Conditions for an energy difference from 2-RDM bounds: 6 electrons in 6 orbitals of the molecule BH₄NO (SMILES NBO) with its N–B bond stretched to 1.60 Å

The molecule BH₄NO (SMILES NBO), with its N–B bond stretched from 1.40 to 1.60 Å. Bond lengths in Å: N–H5 1.00. We keep 6 electrons in 6 delocalized RHF/cc-pVDZ orbitals, named by their main parts, and freeze the other 18. Filled in the mean field: 1 = σ(N–H5) + σ(N–B), 2 = σ(N–H5) − σ(N–B), 3 = p(N). Empty: 4 = p(B), 5 = σ*(N–B) + σ*(N–H5), 6 = σ*(N–B) − σ*(N–H5).

H = Σ h_pq E_pq + ½ Σ (pq|rs)(E_pq E_rs − δ_qr E_ps), where E_pq = a_p†a_q + b_p†b_q, and a and b annihilate up and down electrons. Our bounds are for this finite model, defined by these rounded integrals, with h_pq = h_qp, (pq|rs) = (qp|rs) = (rs|pq) and all others zero. Repulsion integrals under 15 were replaced by their mean field. All energies are in millihartree.
h11 = −3695, h22 = −3228, h33 = −3028, h44 = −1708, h55 = −2241, h66 = −2338, h12 = −29, h15 = −522, h16 = 104, h25 = 149, h26 = 502, h34 = 373, h56 = 69
(11|11) = 683, (11|22) = 583, (11|33) = 559, (11|44) = 332, (11|55) = 529, (11|66) = 565, (22|22) = 583, (22|33) = 518, (22|44) = 345, (22|55) = 491, (22|66) = 548, (33|33) = 588, (33|44) = 328, (33|55) = 453, (33|66) = 498, (44|44) = 458, (44|55) = 373, (44|66) = 322, (55|55) = 486, (55|66) = 475, (66|66) = 573
(12|12) = 136, (13|13) = 80, (15|15) = 104, (16|16) = 54, (23|23) = 29, (25|25) = 64, (26|26) = 124, (34|34) = 50, (35|35) = 27, (36|36) = 16, (45|45) = 28, (56|56) = 105
(11|12) = 29, (11|15) = 131, (11|16) = −22, (11|25) = −43, (11|26) = −85, (11|34) = −84, (11|56) = −48, (22|15) = 76, (22|25) = −26, (22|26) = −93, (22|34) = −63, (33|15) = 117, (33|16) = −29, (33|25) = −26, (33|26) = −120, (33|34) = −97, (44|12) = −61, (44|16) = −34, (44|25) = 58, (44|34) = 32, (44|56) = 80, (55|12) = −28, (55|15) = 70, (55|16) = −16, (55|26) = −38, (55|34) = −34, (66|12) = 40, (66|15) = 69, (66|25) = −46, (66|26) = −81, (66|34) = −72, (66|56) = −50
(12|15) = −15, (12|25) = −37, (12|26) = 25, (12|34) = −22, (12|56) = −100, (13|14) = −18, (13|35) = 32, (13|45) = −28, (14|35) = −15, (15|16) = −26, (15|25) = −19, (15|26) = −83, (15|34) = −46, (16|25) = −39, (16|26) = 30, (16|56) = −22, (25|34) = 30, (25|56) = 54, (26|34) = 48, (26|56) = −20, (34|56) = 30

Let Δ be the energy of the lowest doublet with 5 electrons less that of the lowest singlet with 6, which is an ionization energy within these orbitals. The difference of two lower bounds only estimates Δ. A rigorous window takes each lower bound against the other state's upper bound, so its width is the sum of the two gaps. Which conditions narrow it? The variational 2-RDM (two-electron reduced density matrix) lower bound, or bootstrap, is a semidefinite program. Its unknowns are the one- and two-body moments (expectation values), and it minimizes ⟨H⟩ under conditions that the true state meets. The moments that it finds, the minimizer, need not be those of any state. They can be taken real, and averaged over spin rotations and the changes of orbitals' signs that leave H unchanged. For an open shell, averaging over rotations makes the program smaller but the bound weaker. We start with the sum rules ⟨N⟩ = 6, ⟨E_pq N⟩ = 6⟨E_pq⟩ and ⟨S²⟩ = 0 for the singlet, or ⟨N⟩ = 5, ⟨E_pq N⟩ = 5⟨E_pq⟩ and ⟨S²⟩ = ¾ for the doublet, and with ⟨O†O⟩ ≥ 0 for every O that removes two electrons (the P condition), adds two (Q) or moves one (G). At each step we try further conditions, going on to larger ones, up to a limit, if none gains much. We shortlist them by their results, and from that list keep for both states the cheapest that narrows the window at least nine tenths as much as the best. Where a cost differs between the states we give the larger.

For orbital 1, say, n1 = E11, m1 = 2 − n1, q1 = n1 − 1, S1 is its spin, and z1, s1 and d1 project on zero, single and double occupation. Numbers are computed in floating point unless they are called proved. Proved bounds are rounded outwards. Unproved energies and gains can be off by 1 in their last digit, as we round them so that they add up. Working uses the printed numbers, an expectation value given without working uses the unrounded moments, and a 0 may be a small number rounded.

The upper bounds come from trial states. Their main configurations are given as the number of electrons in each orbital, with their weights rounded down.
With 6 electrons, the lowest singlet eigenvector is at −11942.504, with 222000 96.9%, 112011 0.47%, 221100 0.41%, 202002 0.39%, 211101 0.38%, 220200 0.24%.
With 5 electrons, the lowest doublet eigenvector is at −11577.098, with 221000 95.0%, 211001 1.5%, 220100 1.2%, 121010 0.84%, 111011 0.29%, 201002 0.28%.
They put Δ at 365.406.

Step 1. P, Q and G leave gaps of 2.915 and 5.156. So the difference of the two lower bounds has an error of −2.241, and the window on Δ has width 8.071.

We look at the singlet. We show a few of the moments, rounded, in units of 10⁻⁴. We mostly pick ones that differ a lot from the trial state's, or that a test below depends on.
moment | meaning | trial state | minimizer
m1n6 | holes in orbital 1 times electrons in orbital 6 | 87 | 123
m2n6 | holes in orbital 2 times electrons in orbital 6 | 261 | 335
n5n6 | electrons in orbital 5 times electrons in orbital 6 | 55 | 137
S1·S5 | spin correlation of orbital 1 and orbital 5 | −32 | −14
S2·S3 | spin correlation of orbital 2 and p(N) | −1 | 21
E62² | a pair from orbital 2 to orbital 6 | −1252 | −1406
E42E63 | electrons from orbital 2 to p(B) and from p(N) to orbital 6 | 577 | 994
Against the trial state, the minimizer changes the terms of H that move no electrons by +4.20. Among the others, it saves most on moving a pair from orbital 2 to orbital 6 (−1.92), then two electrons from orbital 2 and p(N) to p(B) and orbital 6 (−1.62), then a pair from orbital 1 to orbital 5 (−1.45).
With K = n4 + n5 + n6 electrons excited, ⟨K(K − 1)⟩/⟨K⟩ would be 1 for double excitations alone. It is 0.97 in the trial state and 1.47 in the minimizer, whose excitations come in larger bunches.

To find the numbered tests, we scan thousands of simple inequalities at the minimizer, and pick a few that it breaks, favouring short ones with a large estimated gain.

(1) An odd number of electrons in orbitals 1, 2 and 6 leaves a net spin. With Y = m1 + m2 − n6 − 1 and T = S1 + S2 + S6, Y + 2Tz is odd, so its square is at least 1, and averaging over rotations gives 3Y² + 4T² ≥ 3.
⟨Y²⟩ = ⟨1 − m1 − m2 + 3 n6 + 2 z1 + 2 z2 + 2 d6 + 2 m1m2 − 2 m1n6 − 2 m2n6⟩ = 10000 − 155 − 237 + 3(216) + 2(44) + 2(63) + 2(68) + 2(96) − 2(123) − 2(335) = 9882
⟨T²⟩ = ⟨¾ s1 + ¾ s2 + ¾ s6 + 2 S1·S2 + 2 S1·S6 + 2 S2·S6⟩ = ¾(67) + ¾(110) + ¾(80) + 2(−27) + 2(4) + 2(−48) ≈ 51
⟨3Y² + 4T² − 3⟩ = 3(9882) + 4(51) − 30000 = −150, which is impossible. The trial state gives 14.

We look at the doublet.
moment | meaning | trial state | minimizer
z1 | orbital 1 empty | 22 | 58
m2n6 | holes in orbital 2 times electrons in orbital 6 | 327 | 376
S1·S3 | spin correlation of orbital 1 and p(N) | −31 | −79
S2·S3 | spin correlation of orbital 2 and p(N) | −7 | 60
E51 | an electron from orbital 1 to orbital 5 | 1054 | 1008
Against the trial state, the minimizer changes the terms of H that move no electrons by +4.78. Among the others, it saves most on moving an electron from orbital 1 to orbital 5 (−2.50), then two electrons from orbitals 1 and 2 to orbitals 5 and 6 (−1.93), then a pair from orbital 2 to orbital 6 (−1.62).

(2) The spin of orbital 1 can't pair fully with p(N) and orbital 5 at once. They have spin j ≤ 1, and its product with a spin ½ is at least −(j + 1)/2. So S1·(S3 + S5) ≥ −s1.
⟨s1 + S1·S3 + S1·S5⟩ = 82 + (−79) + (−47) = −44, which is impossible. The trial state gives 40. Mixing in 44/84 ≈ 52% of the trial state would repair it, so alone it can close at most that much of the gap.

Erdahl's T2 condition is ⟨O†O + OO†⟩ ≥ 0 for any sum O of products of a creator followed by two annihilators. The three-body terms cancel. T2′ extends T2 by letting each of its two squares add its own single annihilators, on any of the same orbitals, to O.
(3) This tests the spins and occupations of orbitals 2, 3 and 6 with the T2′ operators u = a2E23, v = E63a6 and w = E53a5, writing (u,v) for ⟨u†v + vu†⟩.
(u,u) = ⟨m2 − z2 − 2 S2·S3⟩ = 315 − 61 − 2(60) = 134
(v,v) = ⟨n6 − d6 − 2 S3·S6⟩ = 301 − 52 − 2(−2) = 253
(w,w) = ⟨n5 − d5 − 2 S3·S5⟩ = 200 − 49 − 2(22) = 107
(u,v) = ⟨−¼ m2n6 + S2·S6⟩ = −¼(376) + (−133) = −227
(u,w) = ⟨−¼ m2n5 + S2·S5⟩ = −¼(143) + 0 ≈ −36
(v,w) = ⟨¼ n5n6 + S5·S6⟩ = ¼(84) + (−21) = 0
For O = 5u + 4v + 2w, (O,O) = 25(134) + 16(253) + 4(107) + 40(−227) + 20(−36) + 16(0) = −1974, which is impossible. The trial state gives 1627.

T1 is like T2, but for products of three annihilators. Braces limit O to some orbitals. Three sets in braces give the orbitals for each of O's three factors. Doublet or quartet limits O to that spin. We can ask that a few orbitals have a positive reduced density matrix, with only the electron numbers and spins that the other orbitals can complete. Its higher moments are new unknowns, shared with any other condition on those orbitals.
A condition's cost is its number of Lagrange multipliers: one for an equation or inequality, and r(r + 1)/2 for each spin block with r rows, which makes 2034 for P, Q and G. Its gain is the rise in the bound when we add it and solve again.
To search for good orbitals for a type of condition, we estimate the gains of many choices for one state, solve with up to three of the most promising, and list the best for that state. Other candidates may just take the orbitals of a numbered test. In all we solve with 21 conditions, and list 11.
condition | cost | singlet's gain | doublet's gain | error | width
(1) alone | 1 | 0.049 | 0.000 | −2.290 | 8.022
(2) alone | 1 | 0.000 | 0.217 | −2.024 | 7.854
(3) with any coefficients | 6 | 0.000 | 0.493 | −1.748 | 7.578
T1 on {2,3,6} | 37 | 0.002 | 0.500 | −1.743 | 7.569
(2) for every choice of orbitals | 60 | 0.000 | 0.217 | −2.024 | 7.854
density matrix of {1,2,6} | 105 | 0.189 | 0.238 | −2.192 | 7.644
doublet T2 on {3,4}†{2}{1,2,5,6} | 105 | 0.075 | 0.444 | −1.872 | 7.552
density matrix of {2,3,6} | 105 | 0.034 | 0.740 | −1.535 | 7.297
T2′ on {2,5,6}†{3}{2,5,6} | 396 | 0.007 | 0.812 | −1.436 | 7.252
doublet T2 on {3,4}†{1,2,5}{1,5,6} | 406 | 0.708 | 2.528 | −0.421 | 4.835
T2′ on {3,4}†{1,2}{5,6} | 442 | 0.099 | 1.236 | −1.104 | 6.736
We keep doublet T2 on {3,4}†{1,2,5}{1,5,6}, and the gaps become 2.207 and 2.628.

Step 2. The doublet has the larger gap.
moment | meaning | trial state | minimizer
m1m2 | holes in orbital 1 times holes in orbital 2 | 44 | 106
S1·S2 | spin correlation of orbital 1 and orbital 2 | −24 | −10
S1·S3 | spin correlation of orbital 1 and p(N) | −31 | −61
E51 | an electron from orbital 1 to orbital 5 | 1054 | 1041
E62² | a pair from orbital 2 to orbital 6 | −1092 | −1170

The negative eigenvalues of the whole T1 matrix, over spin orbitals, add up to −326 in those units, with most weight on products of the orbitals 135 (8%), 115 (8%), 226 (7%) and 125 (7%). Those of T2 add up to −1424, led by 2†15 (4%), 3†15 (4%), 5†15 (4%) and 6†15 (3%).

We solve with 22 conditions, and list 9.
condition | cost | singlet's gain | doublet's gain | error | width
density matrix of {1,2,5} | 105 | 0.008 | 0.162 | −0.267 | 4.665
T1 on {1,2,5,6} | 220 | 0.320 | 0.427 | −0.314 | 4.088
quartet T2 on {1,2,5,6} | 300 | 0.734 | 0.112 | −1.043 | 3.989
quartet T2 on {1,3,5,6}†{1,5,6}{2,5,6} | 300 | 0.423 | 0.114 | −0.730 | 4.298
density matrices of {1,2,5}, {1,5,6} and {2,5,6} | 315 | 0.444 | 0.469 | −0.396 | 3.922
T2 on {1,2,5,6}†{1,2,5}{1,2,5} | 744 | 0.122 | 0.474 | −0.069 | 4.239
quartet T2 on {1,2,5,6}†{1,3,5,6}{2,3,5,6} | 820 | 0.761 | 0.349 | −0.833 | 3.725
density matrix of {1,2,5,6} | 860 | 1.404 | 1.556 | −0.269 | 1.875
T1 on {1,2,3,5,6} | 875 | 1.005 | 1.059 | −0.367 | 2.771
We keep the density matrix of {1,2,5,6}, and the gaps become 0.803 and 1.072.

Step 3. The doublet has the larger gap.
moment | meaning | trial state | minimizer
q3 | excess electrons in p(N) | −136 | −117
S2·S3 | spin correlation of orbital 2 and p(N) | −7 | 2
E53² | a pair from p(N) to orbital 5 | −1 | −11
E13E53 | electrons from p(N) to orbital 1 and from p(N) to orbital 5 | −1 | −16
E51E43 | electrons from orbital 1 to orbital 5 and from p(N) to p(B) | 133 | 201

(4) This tests the amplitude for moving an electron from p(N) to p(B) with the T2′ operators u = E53a3, v = q3a1 and w = E43a1.
(u,u) = ⟨½ + ½ q3 − ½ s3 − ½ q3n5⟩ = 5000 + ½(−117) − ½(9868) − ½(3) = 6
(v,v) = ⟨1 − s3⟩ = 10000 − 9868 = 132
(w,w) = ⟨1 − ½ m1 + q3 − ½ n4 − ½ m1q3 + ½ m1n4 − ½ q3n4 − 2 S3·S4⟩ = 10000 − ½(179) + (−117) − ½(134) − ½(2) + ½(23) − ½(−121) − 2(−3) = 9803.5
(u,v) = ⟨−E13E53⟩ = 16
(u,w) = ⟨−½ E31E45 − ½ E41E35⟩ = −½(43) − ½(3) = −23
(v,w) = ⟨−E43m3 + ½ E43m1⟩ = −(−1066) + ½(−16) = 1058
For O = 14u − 9v + w, (O,O) = 196(6) + 81(132) + 9803.5 − 252(16) + 28(−23) − 18(1058) = −2048.5, which is impossible. The trial state gives 1753. So alone it can close at most 2048.5/3801.5 ≈ 54% of the gap.

(5) An orbital that is empty or doubly occupied acts as a spin ½ (Anderson's pseudospin), which adding a pair flips. W = ¼[(n3 − 1)(n5 − 1) − (E35² + E53²)] is a product of the pseudospins of p(N) and orbital 5. It is ¼ or −¾ if neither is singly occupied, and otherwise 0. So W ≤ ¼(1 − s3).
⟨¼(1 − s3) − W⟩ = ⟨¼ + ¼ q3 − ¼ s3 − ¼ q3n5 + ½ E53²⟩ = 2500 + ¼(−117) − ¼(9868) − ¼(3) + ½(−11) = −2.5, which is impossible. The trial state gives 2.

We solve with 10 conditions, and list 8.
condition | cost | singlet's gain | doublet's gain | error | width
(4) alone | 1 | 0.000 | 0.009 | −0.260 | 1.866
(4) with any coefficients | 6 | 0.000 | 0.009 | −0.260 | 1.866
density matrix of {3,5} | 15 | 0.000 | 0.006 | −0.263 | 1.869
T2′ on {3,4,5}†{3}{1,3,4} | 297 | 0.001 | 0.021 | −0.249 | 1.853
doublet T2 on {1,4,5}†{3,4}{1,3,4} | 300 | 0.000 | 0.001 | −0.268 | 1.874
density matrices of {1,2,3}, {1,3,5} and {3,4,5} | 315 | 0.087 | 0.036 | −0.320 | 1.752
density matrix of {1,2,3,5} | 860 | 0.174 | 0.510 | +0.067 | 1.191
T2′ on {3,4,5,6}†{3,5}{3,4,5} | 898 | 0.076 | 0.002 | −0.343 | 1.797
We keep the density matrix of {1,2,3,5}, and the gaps become 0.629 and 0.562.

Step 4. The singlet has the larger gap.
moment | meaning | trial state | minimizer
m3 | holes in p(N) | 194 | 210
n4 | electrons in p(B) | 185 | 198
m3n6 | holes in p(N) times electrons in orbital 6 | 46 | 65
E51E62 | electrons from orbital 1 to orbital 5 and from orbital 2 to orbital 6 | 1082 | 1104
E62E43 | electrons from orbital 2 to orbital 6 and from p(N) to p(B) | −1232 | −1295

We solve with 17 conditions, and list 9.
condition | cost | singlet's gain | doublet's gain | error | width
density matrices of {1,2,4}, {1,3,4} and {1,3,6} | 315 | 0.009 | 0.047 | +0.105 | 1.135
density matrices of {1,2,4}, {1,3,4}, {1,3,6} and {1,4,5} | 420 | 0.009 | 0.047 | +0.105 | 1.135
quartet T2 on {1,2,3,4,5,6}†{1,4,5}{3,4,5} | 666 | 0.065 | 0.000 | +0.002 | 1.126
density matrix of {1,3,4,5} | 860 | 0.189 | 0.252 | +0.130 | 0.750
T1 on {1,2,3,4,5} | 875 | 0.055 | 0.036 | +0.048 | 1.100
doublet T2 on {1,3,4,5}†{3,4}{1,4,5} | 990 | 0.051 | 0.000 | +0.016 | 1.140
quartet T2 on {1,2,3,4}†{1,3,4,5,6}{2,3,4,5,6} | 1830 | 0.130 | 0.008 | −0.055 | 1.053
T2′ on {1,2,3,4,5}†{1,3}{3,4,5} | 2470 | 0.039 | 0.058 | +0.086 | 1.094
all of T1 | 2695 | 0.224 | 0.225 | +0.068 | 0.742
We keep the density matrix of {1,3,4,5}, and the gaps become 0.440 and 0.310. The window is narrower, but the two errors cancel less well than before.

For comparison, P, Q and G would leave 0.575 and 0.956 with all of T1 at a cost of 2695, or 0.086 and 0.073 with all of T2′ at a cost of 30201.

For the member of the multiplet with Sz = S, which S₊ annihilates, instead of the average over rotations, P, Q and G alone would cost 5772 and leave an energy gap of 1.445 for the doublet.

For the conditions that we kept, the Lagrange multipliers write H as a constant plus terms with nonnegative expectation values (a sum-of-squares certificate, too long to print). Rounding them and the trial states, checking in exact arithmetic and rounding the result outwards proves −11942.945 ≤ E(singlet) ≤ −11942.503 and −11577.409 ≤ E(doublet) ≤ −11577.098.
So 365.094 ≤ Δ ≤ 365.847.